Band minimum with Rashba spin–orbit coupling, in a centred rectangular lattice with plane group cm

A spin-½ particle in the infinite plane has H = p² + 1.5 p₁σy − 1.5 p₂σx + V, where p₁ and p₂ are the components of −i∇ along ∇x and across it (on the side of ∇y), and

V = 0.8 C₁ − 0.6 C₂ + 0.3 C₃
C₁ = cos x cos y
C₂ = cos x sin y
C₃ = sin 2y

The coordinates are the phases bᵢ·r of the conventional cell's reciprocal basis, so ∇² = ∂x² + 2∂y², with energies in units of ħ²b₁²/2m. Reciprocal vectors G = (h, j) have integer entries with h + j even, and |G|² = h² + 2j². Bound its least energy E₁ over all Bloch vectors.

Bounds are rounded outwards (lower ones down, upper ones up), and squared distances are rounded up. Percentages come from the printed numbers.

Term by term V ≥ −(0.8×1 + 0.6×1 + 0.3×1) = −1.7, and subdividing the cell proves V ≥ v = −1.3. First bound E₀, the least energy of p² + V, whose eigenfunction is positive and so fully symmetric.

function | t = p² | mean square
f₁ = 1 | 0 | 1
f₂ = cos x cos y | 3 | 1/4
f₃ = cos x sin y | 3 | 1/4
f₄ = cos 2x | 4 | 1/2
f₅ = cos 2y | 8 | 1/2
f₆ = sin 2y | 8 | 1/2
f₇ = cos 2x cos 2y | 12 | 1/4
f₈ = cos 2x sin 2y | 12 | 1/4
f₉ = cos x sin 3y | 19 | 1/4

C₁f₁ = f₂
C₂f₁ = f₃
C₃f₁ = f₆
Vf₁ = 0.8 f₂ − 0.6 f₃ + 0.3 f₆
C₁f₂ = (1/4) f₁ + (1/4) f₄ + (1/4) f₅ + (1/4) f₇
C₂f₂ = (1/4) f₆ + (1/4) f₈
C₃f₂ = (1/2) f₃ + (1/2) f₉
Vf₂ = 0.2 f₁ + 0.15 f₃ + 0.2 f₄ + 0.2 f₅ − 0.15 f₆ + 0.2 f₇ − 0.15 f₈ + 0.15 f₉

Orthogonal to f₁ and f₂, p² + V ≥ t + v ≥ 3 − 1.3 = 1.7. So E = −0.118 is a lower bound if the Schur complement of p² + V − E on f₁ and f₂ is nonnegative. Each other function lowers that by at most the product of its couplings over t + v − E, which leaves [[a, b], [b, c]], with
a = 0.118 − 0.09/1.818 − 0.045/6.818 ≥ 0.0618
c = 0.7795 − 0.005625/1.818 − 0.02/2.818 − 0.03125/6.818 − 0.015625/10.818 − 0.005625/17.818 ≥ 0.7629
|b| = |0.2 + 0.0225/1.818 + 0.0225/6.818| ≤ 0.2157
As a > 0 and ac ≥ b², E₀ ≥ −0.118. From above, f₁ + u f₂ has energy (0.4 u + 0.75 u²)/(1 + 0.25 u²), and u = −0.26 gives E₀ ≤ −0.052. More functions give −0.0951 ≤ E₀ ≤ −0.0950.

Without V the least energy is min [p² − 1.5 |p|] = −0.5625, so E₁ ≥ −1.863. Multiplying the minimizing spinor plane wave by that eigenfunction gives E₁ ≤ E₀ − 0.5625 ≤ −0.657. Completing squares, H = (p₁ + 0.75σy)² + (p₂ − 0.75σx)² − 1.125 + V. A gauge field, even a matrix one, can't bring the kinetic energy below that of the spinor's modulus, so this diamagnetic inequality gives E₁ ≥ E₀ − 1.125 ≥ −1.221. Or give a share s of p² to the spin terms and the rest to V, and add the two parts' least energies. These rows include the best of s = 0.1, 0.2, …, 0.9:

s | spin part ≥ | lattice part ≥ | E₁ ≥
0.5 | −1.125 | −0.196 | −1.321
0.7 | −0.804 | −0.322 | −1.126
0.9 | −0.625 | −0.660 | −1.285

V's symmetries, with the spin turned to match, and time reversal leave 1/4 of the zone, a quadrilateral with corners Γ = (0, 0), (1, 0), (1, 1/4) and (0, 3/4). Keep 86 spinor waves, and use H ≥ p² − 1.5 |p| − 1.3 on the rest, with |p| ≥ |G| − max |k|, in a Schur complement at energy 1.2, to get a lower matrix. Cut the domain into cells, and let μ be the lower matrix's least eigenvalue at k, which is at most the lowest band there. For any point c, μ − |k − c|² is concave in k, so its least value at the corners bounds the whole cell. With rounded entries, eight triangles give E₁ ≥ −0.791:

corners | μ there | c | squared distance to c | least difference
Γ, (1/2, 1/8), (1/2, 1/2) | −0.293, −0.678, −0.685 | (0.5, 0.32) | 0.455, 0.077, 0.065 | −0.755
Γ, (1/2, 1/2), (0, 3/8) | −0.293, −0.685, −0.677 | (0.26, 0.44) | 0.455, 0.065, 0.077 | −0.754
Γ, (1, 0), (1/2, 1/8) | −0.293, −0.700, −0.678 | (0.7, 0) | 0.490, 0.090, 0.072 | −0.790
(0, 3/8), (1/4, 5/8), (0, 3/4) | −0.677, −0.743, −0.748 | (0.04, 0.61) | 0.113, 0.045, 0.041 | −0.790
(0, 3/8), (1/2, 1/2), (1/4, 5/8) | −0.677, −0.685, −0.743 | (0.22, 0.52) | 0.091, 0.080, 0.023 | −0.768
(1/2, 1/8), (3/4, 3/8), (1/2, 1/2) | −0.678, −0.743, −0.685 | (0.62, 0.32) | 0.091, 0.023, 0.080 | −0.769
(1/2, 1/8), (1, 0), (1, 1/4) | −0.678, −0.700, −0.748 | (0.83, 0.17) | 0.113, 0.087, 0.042 | −0.791
(1/2, 1/8), (1, 1/4), (3/4, 3/8) | −0.678, −0.748, −0.743 | (0.8, 0.23) | 0.113, 0.041, 0.045 | −0.791

Ritz's value at about (0.0002, 0.640), found by the bisection below, gives E₁ ≤ −0.756776. The slack is the distance to the best upper bound, as a share of E₀ − E₁ ≈ 0.662. Now bisect the worst cell repeatedly, each half keeping its parent's bound if that is better. Here the corner values and distances aren't rounded.

method | E₁ ≥ | slack | time
diamagnetic | −1.221 | 70% | –
sharing, s = 0.7 | −1.126 | 56% | –
two triangles | −1.123 | 55% | 17 ms
eight triangles | −0.790 | 5.0% | 0.1 s
30 triangles | −0.7608 | 0.61% | 0.4 s
120 triangles | −0.756778 | 0.00030% | 1.7 s

So −0.756778 ≤ E₁ ≤ −0.756776. At Γ the band is at least −0.293, so the minimum isn't there. The spin terms gain between 1.17 and 1.18 times what they do without V. At other couplings:

spin–orbit terms times | E₀ − E₁ | without V | a near-best k
0.5 | [0.153, 0.154] | 0.141 | (0.38, 0)
1 | [0.661, 0.662] | 0.563 | (0.0002, 0.64)
1.5 | [1.483, 1.484] | 1.266 | (0.83, 0.06)